A donor in a parabolic well and a parallel magnetic field

The confinement has ω_x = 0.1, and B = 0.2 lies along z. In effective atomic units and without spin, H = ½(p + A)² + 0.005x² − 1/r, with A = (0, 0.2x, 0). Enclose E, the lowest level with odd parity under (x, y) → (−x, −y) and odd parity under z → −z, in the 3D continuum.

Bounds, including intermediate ones, are rounded outwards (lower ones down, upper ones up). Gaps and percentages come from the printed numbers.

Expanded, H = H₀ − 1/r with H₀ = ½p² + 0.025x² + 0.2x p_y. Its normal modes have Ω⁴ − 0.05Ω² = 0, or Ω = 0 and 0.2236, and motion along z is free. So its spectrum in the sector starts at E₀ ≈ 0.1118.

By the diamagnetic inequality in the half-space z > 0, 0.47(p + A)² − 1/r ≥ −0.125/0.94. The rest of H is at least 0.0136, so E ≥ −0.1194. Giving 0.095p² to the attraction puts its level n = 3 at −(1/18)/0.19. Then H₀ − 0.095p² has Ω⁴ − 0.0405Ω² = 0, or Ω = 0 and 0.2012, so it's at least 0.1006. Together, E ≥ −0.1918. From above, the trial function r² e^(−λr) with nℓ, m = 3d, −1 has ⟨H⟩ = 0.5λ² − (1/3)λ − 0.1 + 0.1/λ², and λ = 0.77 gives E ≤ 0.1085.

To prove E ≥ ε, show that H − ε has no negative eigenvalue. For a share t of the kinetic energy, write H − ε = [t(p² + λ²)/2 − 1/r] + W. The bracket is diagonal in the Sturmians, which are Coulomb functions with the common exponent λ and ⟨1/r⟩ = 1. Its entries are tλn − 1, with n = radial nodes + ℓ + 1, so only the first few are negative. If W ≥ 0, then W ≥ WP(PWP)⁻¹PW for any projector P (Aronszajn), and with P on a few Sturmians that leaves a finite matrix.

Now P takes all Sturmians with n ≤ N. The upper bound is Rayleigh–Ritz's in the same shells, with its own λ, and both are checked in interval arithmetic.
N | functions | λ | t | lower | upper | gap/binding | seconds, given λ
3 | 2 | 1.4 | 0.2 | −0.097 | 0.073 | 1.5 | 0.01
4 | 4 | 1.2 | 0.2 | −0.045 | 0.056 | 0.88 | 0.01
5 | 10 | 1.2 | 0.183 | −0.032 | 0.019 | 0.44 | 0.02
7 | 28 | 1.2 | 0.165 | −0.017 | 0.0042 | 0.18 | 0.02
9 | 60 | 1 | 0.2 | −0.0091 | −0.0010 | 0.071 | 0.03
12 | 140 | 1 | 0.2 | −0.0048 | −0.00263 | 0.019 | 0.09
16 | 336 | 1.2 | 0.147 | −0.00335 | −0.00304 | 0.0027 | 0.7
18 | 480 | 1.2 | 0.147 | −0.003179 | −0.003078 | 8.8e-4 | 2
With E₀ ≈ 0.1118034, the binding energy obeys 0.114881 ≤ E₀ − E ≤ 0.114983, and relative gaps use its lower end. The earlier lower bounds fall short of the best upper one by 101% (diamagnetic inequality) and 164% (shared kinetic energy).

Keeping only the lowest angular momenta, at N = 12 and the same λ, with t searched afresh:
max ℓ | its weight in ψ at N = 18 (uncertified) | lower | upper
2 | 0.8067 | none found | 0.047
4 | 0.1590 | −0.035 | 0.010
6 | 0.0276 | −0.0125 | 0.0008
8 | 0.0053 | −0.0066 | −0.0018

The best Ritz function's moments (uncertified), with the first trial's in brackets, are ⟨1/r⟩ ≈ 0.187 (0.257), ⟨x²⟩ ≈ 4.44 (6.75), ⟨y²⟩ ≈ 12.3 (6.75), ⟨z²⟩ ≈ 25.1 (10.1) and ⟨L_z⟩ ≈ −0.426 (−1.00).

Other levels, bounded the same way:
sector | level | lower | upper | level − E ≥ | ≤
even m, even in z | 1 | −0.48588 | −0.48584 | −0.48281 | −0.48266
even m, odd in z | 1 | −0.07169 | −0.07166 | −0.06862 | −0.06848
odd m, even in z | 1 | −0.12671 | −0.12669 | −0.12364 | −0.12351

Varying a factor on the confining frequencies:
factor | E₀ | binding at least | at most
0.7 | 0.1059 | 0.12159 | 0.12188
1 | 0.1118 | 0.11488 | 0.11499
1.4 | 0.1221 | 0.10665 | 0.10723